Two strictly correlated electrons in a triple dot

In the continuous plane, the density ρ is a sum of normalized Gaussians ∝ exp(−a|r − R|²) with centres R on the z axis: weight 0.75 with a = 1 at z = 0, weight 1 with a = 4 at z = 2 and weight 0.25 with a = 1 at z = 3.5. At distance d the two electrons repel with 1/d. V is the least mean repulsion of any plan, a joint distribution of their positions with density ρ.

Bounds on V are rounded outwards (lower ones down, upper ones up). Percentages come from the printed numbers.

Let s be the distance from the z axis. Each electron has ⟨z⟩ = 1.438, a variance of 1.78 in z, and ⟨s²⟩ = 0.313. The mean d² is at most 4(1.78 + 0.313), which would need a fixed centre of mass. As 1/d is falling and convex in d², V ≥ 0.345, which misses by 21% of V (in percentages, the best upper bound below stands for V). Independent electrons would repel by 1.16 (uncertified).

Putting them on opposite sides of the axis keeps ρ and maximizes d² = (z − z′)² + (s + s′)², which leaves a transport problem in the half-plane of (z, s). On a mesh, a plan that pairs cells gives an upper bound. A bilinear Kantorovich potential with u(r) + u(r′) ≤ 1/d everywhere gives V ≥ ∫ρu. Both allow for the curvature of 1/d, at most 2/d³, inside the cells, and for the density beyond the mesh.
cells | V ≥ | V ≤ | gap/V | time
18×6 | 0.370 | 0.445 | 17% | 0.2 s
30×10 | 0.4241 | 0.4372 | 3.0% | 0.5 s
48×16 | 0.4312 | 0.4353 | 0.94% | 2 s
72×24 | 0.43304 | 0.43454 | 0.35% | 15 s
108×36 | 0.43362 | 0.43426 | 0.15% | 170 s

Moving the dots, with their shapes fixed (72×24 cells):
centres | V ≥ | V ≤
0, 0.5, 0.875 | 0.7260 | 0.7297
0, 1, 1.75 | 0.6265 | 0.6295
0, 3, 5.25 | 0.3163 | 0.3172

The rest is uncertified, from the finest mesh. For an electron at a given z, the table has the density per unit length, the mean number to its left, its partner's mean position and distance, u on and off the axis, and half the Hartree potential on the axis, which an independent partner would give. Only the potentials' slopes are comparable.
z | per length | number to the left | partner's z | distance | u, s = 0 | u, s = 0.4 | ½v_H
−1 | 0.16 | 0.06 | 1.9 | 3.0 | −0.093 | −0.097 | 0.62
−0.5 | 0.33 | 0.18 | 2.0 | 2.7 | −0.026 | −0.032 | 0.82
0 | 0.42 | 0.38 | 2.2 | 2.4 | 0.058 | 0.048 | 0.96
0.5 | 0.33 | 0.57 | 2.3 | 2.1 | 0.163 | 0.147 | 0.98
1 | 0.18 | 0.69 | 2.5 | 1.9 | 0.292 | 0.266 | 1.03
1.5 | 0.46 | 0.82 | 3.3 | 2.1 | 0.418 | 0.393 | 1.50
2 | 1.15 | 1.25 | −0.1 | 2.5 | 0.425 | 0.406 | 2.07
2.5 | 0.47 | 1.69 | 0.7 | 2.0 | 0.336 | 0.315 | 1.44
3 | 0.13 | 1.81 | 1.3 | 1.9 | 0.206 | 0.185 | 0.87
3.5 | 0.14 | 1.87 | 1.5 | 2.2 | 0.079 | 0.066 | 0.68
4 | 0.11 | 1.94 | 1.6 | 2.5 | −0.019 | −0.027 | 0.55

The plan has a correlation coefficient of −0.35 along the axis and −0.64 across it. Its mean d² is 5.814, against the limit of 8.37, and d has mean 2.374 and spread 0.42. With 0.69 electrons below z = 1, both lie on one side of it with probability 0.31; the least possible is 0.31, and independence gives 0.55.